Ground-state bootstrap of coupled anharmonic modes

On the whole of ℝ², with ħ = 1, H = ½(p_x² + p_y²) + V and
  V = x⁴ + 0.5y² + 0.5xy.
Bound the ground energy E₀ on both sides.

Bounds, including derived ones, are rounded outwards (lower ones down, upper ones up). Widths, growth factors and percentages come from the printed numbers, and keep two significant digits.

The ground state is invariant under (x, y) → (−x, −y). The partial derivatives of V are
  V_x = 4x³ + 0.5y
  V_y = 0.5x + y
Stationarity, ⟨[H, O]⟩ = 0, gives
  O = xp_x: ⟨p_x²⟩ = 4⟨x⁴⟩ + 0.5⟨xy⟩
  O = yp_y: ⟨p_y²⟩ = 0.5⟨xy⟩ + ⟨y²⟩
  O = xp_y − yp_x: −4⟨x³y⟩ + 0.5⟨x²⟩ + ⟨xy⟩ − 0.5⟨y²⟩ = 0
So E₀ = ⟨ε⟩, with ε = 3x⁴ + xy + y².

Every state has ⟨O†O⟩ ≥ 0, and the ground state also has ⟨O†[H, O]⟩ ≥ 0, as O cannot lower its energy. For O = ∂_x + W, with a polynomial W, these are ⟨P⟩ ≥ 0 and ⟨N⟩ ≥ 0, where
  P = xV_x + W² − W_x, N = ½V_xx − 2WV_x + 0.5|∇W|², and likewise in the other variables.

From below:
  O = ∂_x + 1.2x + 0.2y: P₁ = 4x⁴ + 1.44x² + 0.98xy + 0.04y² − 1.2
  O = ∂_y + 0.2x + 0.9y: P₂ = 0.04x² + 0.86xy + 1.81y² − 0.9
  ε − 0.5P₁ − 0.5P₂ = x⁴ − 0.74x² + 0.08xy + 0.075y² + 1.05
This equals 0.9 + Σ vᵀGv, where the positive pivots of G's Gaussian elimination show that it is a sum of squares:
  v = (x², 1), G = [1, −0.382; −0.382, 0.15], pivots ≈ 1.0, 0.0041
  v = (y, x), G = [0.075, 0.04; 0.04, 0.024], pivots ≈ 0.075, 0.0027
Hence E₀ ≥ 0.9.

From above:
  O = ∂_x + 2.7x: N₃ = −21.6x⁴ + 6x² − 2.7xy + 3.645
  O = ∂_y + y: N₄ = −xy − 2y² + 1
  −ε − 0.184N₃ − 0.504N₄ = 0.9744x⁴ − 1.104x² + 0.0008xy + 0.008y² − 1.17468
This equals −1.5 + Σ vᵀGv:
  v = (x², 1), G = [0.9744, −0.5545; −0.5545, 0.32532], pivots ≈ 0.97, 0.0098
  v = (y, x), G = [0.008, 0.0004; 0.0004, 0.005], pivots ≈ 0.0080, 0.0050
Hence E₀ ≤ 1.5.

From below:
  O = ∂_x + 1.14x + 0.197y + 0.683x³: P₅ = 0.466489x⁶ + 5.55724x⁴ + 0.269102x³y − 0.7494x² + 0.94916xy + 0.038809y² − 1.14
  O = ∂_x + 1.13x + 0.182y + 0.686x³: N₆ = −5.488x⁶ − 6.922318x⁴ − 2.142x³y + 8.32554x² − 1.13xy − 0.182y² + 0.655012
  O = ∂_y + 0.232x + 0.981y − 0.036x³: P₇ = 0.001296x⁶ − 0.016704x⁴ − 0.070632x³y + 0.053824x² + 0.955184xy + 1.962361y² − 0.981
  O = ∂_y + 0.201x + 0.981y − 0.021x³: N₈ = 0.0229845x⁴ + 0.042x³y − 0.213663x² − 1.383xy − 1.962y² + 1.001381
  ε − 0.606P₅ − 0.0533N₆ − 0.507P₇ − 0.0076N₈ = 0.009160994x⁶ + 0.0095663552x⁴ − 0.013415988x³y − 0.0152798112x² + 0.011270552xy + 0.006176519y² + 1.1456843648
This equals 1.1405 + Σ vᵀGv:
  v = (x², 1), G = [0.0235663552, −0.0106399056; −0.0106399056, 0.0051843648], pivots ≈ 0.024, 3.8×10⁻⁴
  v = (x³, y, x), G = [0.009160994, −0.006707994, −0.007; −0.006707994, 0.006176519, 0.005635276; −0.007, 0.005635276, 0.006], pivots ≈ 0.0092, 0.0013, 4.5×10⁻⁴
Hence E₀ ≥ 1.1405.

Give weight 1 to x and weight 2 to y and each momentum. Both conditions, for all O up to a total weight, and stationarity, for products of two such O, form a semidefinite program in the moments. Its least and greatest ⟨H⟩ bound E₀, and its duals are checked exactly. The width between the bounds is relative to the zero-point energy, E₀ − min V ≈ 1.16.

constraints | free moments | lower | upper | width | seconds
⟨V⟩ with position moments only | 4 | −0.0040 | none | — | 0.02
weight 2, without ⟨O†[H, O]⟩ ≥ 0 | 4 | 0.949 | none | — | 0.02
weight 2 (6 operators) | 4 | 0.949 | 1.475 | 0.45 | 0.04
weight 3 (10 operators) | 8 | 1.1522 | 1.172 | 0.017 | 0.05
weight 4 (20 operators) | 13 | 1.1545563 | 1.1545616 | 4.6×10⁻⁶ | 0.09
weight 5 (30 operators) | 22 | 1.15455882 | 1.15455886 | 3.4×10⁻⁸ | 0.1

Trial states give E₀ ≤ 1.168 (Hartree product) and E₀ ≤ 1.15455885 (44 oscillator states a variable). The bootstrap's upper bound passes the first at weight 4.

With constraints left out at weight 4, each bound's distance from the opposite end of the best interval, [1.15455882, 1.15455885], grows by the factor in brackets:

restriction | lower | upper
no product of two momenta | 1.154530 (×11) | 1.15500 (×160)
⟨O†[H, O]⟩ ≥ 0 only to weight 3, stationarity kept | 1.1522 (×930) | 1.172 (×6300)
⟨O†O⟩ only to weight 3 | 1.154492 (×26) | 1.15497 (×150)
no O of weight 4 acts on x | 1.1522 (×930) | 1.170 (×5600)
no O of weight 4 acts on y | 1.154519 (×16) | 1.15514 (×210)

The same constraints bound other means. The further columns are uncertified.

mean of | certified at weight 4 | a loose optimum at weight 2, without ⟨O†[H, O]⟩ ≥ 0 | Hartree product state
x² | [0.29273, 0.29277] | 0.41 | 0.29
y² | [0.51892, 0.51893] | 0.53 | 0.50
xy | [−0.05485, −0.05483] | −0.094 | 0 within 10⁻⁴
x⁴ | [0.23015, 0.23016] | 0.17 | 0.22
p_x² | [0.89320, 0.89322] | 0.63 | 0.89

The covariance of x and y is in [−0.05485, −0.05483], so they are anticorrelated. A Gaussian with variances 0.28 and 0.5 gives E₀ ≤ 1.1817, above the best upper bound by 2.3% of the zero-point energy. The harmonic approximation min V + ½Σω, with min V ≈ −0.0039 and ω ≈ 0.60, 1.18, gives 0.8861, which is provably too low.